Spin conditions in density-matrix bounds: BeB⁻, (4e, 6o)

The bond length is set to 1.86 Å. H is the Coulomb Hamiltonian of 4 electrons in the 6 natural orbitals of a CASSCF/def2-SVP solution, averaged equally over ³A₂ and ¹A₁, with 3 inner orbitals (3 a₁) kept full. This finite model is defined by its integrals in double precision, and its lower bounds say nothing about the continuum.

Orbitals (C2v labels; main atomic weights):
1 (a₁): nonbonding σ; Be 2s 39%, B 2p 27%, B 2s 25%
2 (b₁), 3 (b₂): π; B 2p 71%, Be 2p 27%
4 (a₁): mixed σ; B 2p 53%, Be 2p 24%
5 (b₁), 6 (b₂): π*; Be 2p 68%, B 2p 28%

The determinant Φ with occupations |211000⟩ and unpaired spins up lies at −39.0522 hartree. E is H's lowest triplet eigenvalue, in millihartree (mEh) from there, and −E will be called the correlation energy. How much does each way of imposing the spin tighten the lower bound, and can the bounds order the triplet and the singlet of this H?

Energy bounds are rounded outwards (lower ones down, upper ones up). The gaps and percentages that follow come from the printed numbers.

⟨H⟩ is linear in the one- and two-electron density matrices (the moments), so its minimum under conditions that every state obeys is a lower bound, here certified in interval arithmetic. The minimizing moments are called the optimum. With annihilators a, occupations n = a†a and their total N, ⟨B†B⟩ ≥ 0 for any linear combination B of monomials aa (D), a†a† (Q) or a†a (G). For aaa (T1) or a†aa (T2), the three-electron terms cancel in ⟨B†B + BB†⟩ ≥ 0. T2′ is ⟨B†B + CC†⟩ ≥ 0, where C is of type a†aa and B adds single annihilators to it.

Full CI (28 ³A₂ functions) gives a state Ψ with the leading weights |211000⟩ 0.803, |011200⟩ 0.111, |101110⟩ 0.024, |110101⟩ 0.024, |111100⟩ 0.013, |200011⟩ 0.0086 and occupations 1.684, 0.960, 0.960, 0.297, 0.049, 0.049. Ψ proves E ≤ −82.541 and is numerically exact, so a lower bound's gap to that is its own slack. The lowest singlet (¹A₁, led by |220000⟩ 0.392, |202000⟩ 0.392) is at most −61.500 and the lowest quintet (⁵A₂, led by |111100⟩ 0.971, |100111⟩ 0.029) is at most −71.1.

With only ⟨X(N − 4)⟩ = 0, for X = 1 or a†a, every spin is admitted. ⟨X(S_z − 1)⟩ = 0 admits every S ≥ 1. ⟨S²⟩ = 2 on spin-averaged moments admits mixtures, such as 2/3 singlet and 1/3 quintet (2/3×0 + 1/3×6 = 2). Those trial states give 2/3×(−61.500) + 1/3×(−71.1) ≈ −64.7, which is above E, so this mixture does no harm. One can also fix ⟨S²⟩ together with any S_z of the triplet. In the top component, S_z = 1, which is Ψ's and has 3 ↑ and 1 ↓ electrons, ⟨S₋S₊⟩ = 2 − 1×2 = 0, so ⟨XS₊⟩ = 0 as well.

Lower bounds on E, with gaps over the correlation energy:
imposed | moments | DQG | DQG+T1 | DQG+T1+T2′ | seconds | ⟨S²⟩ at DQG
no spin | 120 | −100.07 (21%) | −95.99 (16%) | −86.27 (4.5%) | 0.1/0.2/0.5 | 2.32
S², averaged | 120 | −99.38 (20%) | −95.14 (15%) | −85.82 (4.0%) | 0.1/0.2/0.5 | 2.00
S_z = 1 alone | 276 | −87.32 (5.8%) | −85.63 (3.7%) | −82.982 (0.53%) | 0.2/0.4/1.9 | 2.46
S², S_z = 0 | 276 | −97.07 (18%) | −94.05 (14%) | −85.05 (3.0%) | 0.2/0.4/1.7 | 2.00
S², S_z = 1, S₊ | 276 | −85.89 (4.1%) | −84.87 (2.8%) | −82.652 (0.13%) | 0.3/0.5/2.0 | 2.00

The top component closes 80% of the averaged DQG gap.

With S_z = 1 alone, the DQG optimum breaks ⟨XS₊⟩ = 0 for X = a†₄↓a₄↑.
term of XS₊ | Ψ | that optimum
a†₁↑a†₄↓a₄↑a₁↓ | −0.008 | 0.018
a†₂↑a†₄↓a₄↑a₂↓ | 0.000 | 0.032
a†₃↑a†₄↓a₄↑a₃↓ | 0.000 | 0.032
n₄↓ − n₄↑n₄↓ | 0.027 | 0.052
a†₄↓a†₅↑a₅↓a₄↑ | −0.010 | −0.007
a†₄↓a†₆↑a₆↓a₄↑ | −0.010 | −0.007
sum | −0.001 (0 before rounding) | 0.120

Even in the top component, the DQG optimum violates T1, for example on orbitals 1 [nonbonding σ], 4 [mixed σ] and 5, 6 [π*]. Take B₁ = a₆↓a₆↑a₄↑, B₂ = a₅↓a₅↑a₄↑ and B₃ = a₄↑a₁↓a₁↑ (braces are anticommutators).
rounded mean of | Ψ | DQG
{B₁†, B₁} = n₄↑n₆↑n₆↓ + (1−n₄↑)(1−n₆↑)(1−n₆↓) = 1 − n₄↑ − n₆↑ − n₆↓ + n₄↑n₆↑ + n₄↑n₆↓ + n₆↑n₆↓ | 0.823 | 0.819
{B₂†, B₂} = n₄↑n₅↑n₅↓ + (1−n₄↑)(1−n₅↑)(1−n₅↓) | 0.823 | 0.819
{B₃†, B₃} = n₁↑n₁↓n₄↑ + (1−n₁↑)(1−n₁↓)(1−n₄↑) | 0.010 | 0.005
{B₁†, B₂} = [n₄↑ + (1−n₄↑)]a†₆↑a†₆↓a₅↓a₅↑ = a†₆↑a†₆↓a₅↓a₅↑ | 0.005 | 0.005
{B₁†, B₃} = [n₄↑ + (1−n₄↑)]a†₆↑a†₆↓a₁↓a₁↑ = a†₆↑a†₆↓a₁↓a₁↑ | −0.062 | −0.065
{B₂†, B₃} = [n₄↑ + (1−n₄↑)]a†₅↑a†₅↓a₁↓a₁↑ = a†₅↑a†₅↓a₁↓a₁↑ | −0.062 | −0.065
For B = B₁ + B₂ + 9B₃, the last column gives ⟨B†B + BB†⟩ = 0.819 + 0.819 + 81×0.005 + 2×0.005 − 18×0.065 − 18×0.065 = −0.287, against 0.234 in Ψ. Alone, this 3×3 block gives E ≥ −85.86, closing 0.9% of the gap.

There too, the DQG optimum violates T2, for example on orbitals 1 [nonbonding σ], 2 [π], 4 [mixed σ] and 5 [π*]. Take B₁ = a†₁↓a₅↑a₄↑ and B₂ = a†₅↓a₅↑a₂↑.
rounded mean of | Ψ | DQG
{B₁†, B₁} = (1−n₁↓)n₄↑n₅↑ + n₁↓(1−n₄↑)(1−n₅↑) = n₁↓ − n₁↓n₄↑ − n₁↓n₅↑ + n₄↑n₅↑ | 0.8110 | 0.8074
{B₂†, B₂} = n₂↑n₅↑(1−n₅↓) + (1−n₂↑)(1−n₅↑)n₅↓ | 0.0086 | 0.0022
{B₁†, B₂} = [n₅↑ + (1−n₅↑)]a†₄↑a†₅↓a₂↑a₁↓ = a†₄↑a†₅↓a₂↑a₁↓ | 0.0824 | 0.0657
In the last column the cross term's size exceeds the Cauchy–Schwarz limit √(0.8074×0.0022) = 0.0421. For B = B₁ − 9B₂, ⟨B†B + BB†⟩ = 0.8074 + 81×0.0022 − 18×0.0657 = −0.1970, against 0.0244 in Ψ. Alone, this 2×2 block gives E ≥ −85.86, closing 0.9% of the gap.

With averaged moments, the DQG optimum violates T1, for example on orbitals 1 [nonbonding σ], 2 [π] and 4 [mixed σ]. Take B₁ = a₄↓a₂↑a₁↑ and B₂ = a₄↑a₂↓a₁↑.
rounded mean of | averaged Ψ | DQG
{B₁†, B₁} = n₁↑n₂↑n₄↓ + (1−n₁↑)(1−n₂↑)(1−n₄↓) = 1 − n₁↑ − n₂↑ − n₄↓ + n₁↑n₂↑ + n₁↑n₄↓ + n₂↑n₄↓ | 0.024 | 0.014
{B₂†, B₂} = n₁↑n₂↓n₄↑ + (1−n₁↑)(1−n₂↓)(1−n₄↑) | 0.017 | 0.002
{B₁†, B₂} = [n₁↑ + (1−n₁↑)]a†₂↑a†₄↓a₄↑a₂↓ = a†₂↑a†₄↓a₄↑a₂↓ | 0.000 | 0.045
In the last column the cross term's size exceeds the Cauchy–Schwarz limit √(0.014×0.002) = 0.005. For B = B₁ − B₂, ⟨B†B + BB†⟩ = 0.014 + 0.002 − 2×0.045 = −0.074, against 0.041 in the averaged Ψ.

The singlet is bounded with averaged moments and ⟨S²⟩ = 0. With the top component's bounds and the two trial energies, that encloses its height above the triplet.
conditions | singlet ≥ | at least | at most
DQG | −73.23 | −73.23 − (−82.541) = 9.311 | −61.500 − (−85.89) = 24.390
DQG+T1 | −71.51 | −71.51 − (−82.541) = 11.031 | −61.500 − (−84.87) = 23.370
DQG+T1+T2′ | −64.66 | −64.66 − (−82.541) = 17.881 | −61.500 − (−82.652) = 21.152
DQG proves that the triplet is the lower of the two in these orbitals, and the last rung pins the splitting to a width of 3.271, or 16% of the trial energies' difference.